Local energies for two bosons and an impurity on a star with three arms

The bonds ⟨ij⟩ are 1–2, 1–3, 1–4. Two bosons hop with amplitude −t and an impurity with −t′. Two bosons on one site have energy U, and each boson on the impurity's site adds V. Enclose the lowest eigenvalue E₀ for
  (a) t = 1; t′ = 3; U = 6; V = 2
  (b) t = 1; t′ = 1; U = 8; V = 6

Bounds are rounded outwards (lower ones down, upper ones up). Percentages come from the rounded numbers as printed.

(a) Let ψ depend on the particles' sites, in the order named. No off-diagonal element is positive, so by Perron–Frobenius some ground state is nonnegative and has every symmetry. Up to the site permutations (2 3 4) and (2 3), and exchanging the bosons, the amplitudes (with their weights) are ψ₁ on [1,1,1] (1), ψ₂ on [1,1,2] (3), ψ₃ on [1,2,1] (6), ψ₄ on [1,2,2] (6), ψ₅ on [1,2,3] (12), ψ₆ on [2,2,1] (3), ψ₇ on [2,2,2] (3), ψ₈ on [2,2,3] (6), ψ₉ on [2,3,1] (6), ψ₁₀ on [2,3,2] (12), ψ₁₁ on [2,3,4] (6). The weight w counts the configurations that share an amplitude. H is symmetric for the squared norm Σ wψ², and ⟨H⟩ = Σ wψ(Hψ)/Σ wψ². On the amplitudes, H acts as
  (Hψ)₁ = 10ψ₁ − 9ψ₂ − 6ψ₃
  (Hψ)₂ = −3ψ₁ + 6ψ₂ − 2ψ₄ − 4ψ₅
  (Hψ)₃ = −ψ₁ + 2ψ₃ − 3ψ₄ − 6ψ₅ − ψ₆ − 2ψ₉
  (Hψ)₄ = −ψ₂ − 3ψ₃ + 2ψ₄ − ψ₇ − 2ψ₁₀
  (Hψ)₅ = −ψ₂ − 3ψ₃ − ψ₈ − ψ₁₀ − ψ₁₁
  (Hψ)₆ = −2ψ₃ + 6ψ₆ − 3ψ₇ − 6ψ₈
  (Hψ)₇ = −2ψ₄ − 3ψ₆ + 10ψ₇
  (Hψ)₈ = −2ψ₅ − 3ψ₆ + 6ψ₈
  (Hψ)₉ = −2ψ₃ − 6ψ₁₀ − 3ψ₁₁
  (Hψ)₁₀ = −ψ₄ − ψ₅ − 3ψ₉ + 2ψ₁₀
  (Hψ)₁₁ = −2ψ₅ − 3ψ₉
The row sums are −5, −3, −11, −5, −7, −5, 5, 1, −11, −3, −5, so E₀ ≥ −11 (Gershgorin).

For any positive ψ, the lowest level is a weighted average of the entry-by-entry ratios Hψ/ψ, as the overlap of ψ with that nonnegative ground state shows. So the least ratio is a lower bound (Barta), while ⟨H⟩ is an upper bound. ψ = (3, 2, 4, 2, 3, 2, 1, 1, 4, 2, 3) gives Hψ = (−12, −13, −29, −15, −20, −5, 0, −6, −29, −13, −18), with ratios of about −4, −6.5, −7.25, −7.5, −6.67, −2.5, 0, −6, −7.25, −6.5, −6. The least gives E₀ ≥ −15/2 = −7.5, and ⟨H⟩ = (−36 − 78 − 696 − 180 − 720 − 30 − 36 − 696 − 312 − 324)/(9 + 12 + 96 + 24 + 108 + 12 + 3 + 6 + 96 + 48 + 54) = −259/39 ≤ −6.6410.

ψ = (12, 9, 20, 11, 14, 6, 3, 4, 20, 10, 13) gives Hψ = (−81, −60, −135, −70, −96, −37, −10, −22, −139, −65, −88), with ratios of about −6.75, −6.67, −6.75, −6.36, −6.86, −6.17, −3.33, −5.5, −6.95, −6.5, −6.77. The least gives E₀ ≥ −6.95, and ⟨H⟩ = (−972 − 1620 − 16200 − 4620 − 16128 − 666 − 90 − 528 − 16680 − 7800 − 6864)/(144 + 243 + 2400 + 726 + 2352 + 108 + 27 + 96 + 2400 + 1200 + 1014) ≤ −6.7383.

Hence −6.95 ≤ E₀ ≤ −6.7383, a gap of 3.1% of the trial energy's depth below the best unsymmetrized configuration (at 0). Numerically (uncertified) E₀ ≈ −6.7466, so the lower bound has 96% of the slack.

(b) Now
  (Hψ)₁ = 20ψ₁ − 3ψ₂ − 6ψ₃
  (Hψ)₂ = −ψ₁ + 8ψ₂ − 2ψ₄ − 4ψ₅
  (Hψ)₃ = −ψ₁ + 6ψ₃ − ψ₄ − 2ψ₅ − ψ₆ − 2ψ₉
  (Hψ)₄ = −ψ₂ − ψ₃ + 6ψ₄ − ψ₇ − 2ψ₁₀
  (Hψ)₅ = −ψ₂ − ψ₃ − ψ₈ − ψ₁₀ − ψ₁₁
  (Hψ)₆ = −2ψ₃ + 8ψ₆ − ψ₇ − 2ψ₈
  (Hψ)₇ = −2ψ₄ − ψ₆ + 20ψ₇
  (Hψ)₈ = −2ψ₅ − ψ₆ + 8ψ₈
  (Hψ)₉ = −2ψ₃ − 2ψ₁₀ − ψ₁₁
  (Hψ)₁₀ = −ψ₄ − ψ₅ − ψ₉ + 6ψ₁₀
  (Hψ)₁₁ = −2ψ₅ − ψ₉
The row sums are 11, 1, −1, 1, −5, 3, 17, 5, −5, 3, −3, so E₀ ≥ −5.

ψ = (1, 2, 2, 1, 3, 1, 1, 1, 3, 1, 3) gives Hψ = (2, 1, −3, −1, −9, 1, 17, 1, −9, −1, −9), with ratios 2, 0.5, −1.5, −1, −3, 1, 17, 1, −3, −1, −3. The least gives E₀ ≥ −3, and ⟨H⟩ = (2 + 6 − 36 − 6 − 324 + 3 + 51 + 6 − 162 − 12 − 162)/(1 + 12 + 24 + 6 + 108 + 3 + 3 + 6 + 54 + 12 + 54) = −634/283 ≤ −2.2402.

ψ = (4, 7, 8, 3, 14, 3, 1, 3, 15, 4, 16) gives Hψ = (11, −10, −20, −6, −38, 1, 11, −7, −40, −8, −43), with ratios of about 2.75, −1.43, −2.5, −2, −2.71, 0.33, 11, −2.33, −2.67, −2, −2.69. The least gives E₀ ≥ −19/7 ≥ −2.7143, and ⟨H⟩ = (44 − 210 − 960 − 108 − 6384 + 9 + 33 − 126 − 3600 − 384 − 4128)/(16 + 147 + 384 + 54 + 2352 + 27 + 3 + 54 + 1350 + 192 + 1536) ≤ −2.5860.

Hence −2.7143 ≤ E₀ ≤ −2.5860, a gap of 5.0% of the trial energy's depth below the best unsymmetrized configuration (at 0). Numerically E₀ ≈ −2.6070, so the lower bound has 84% of the slack.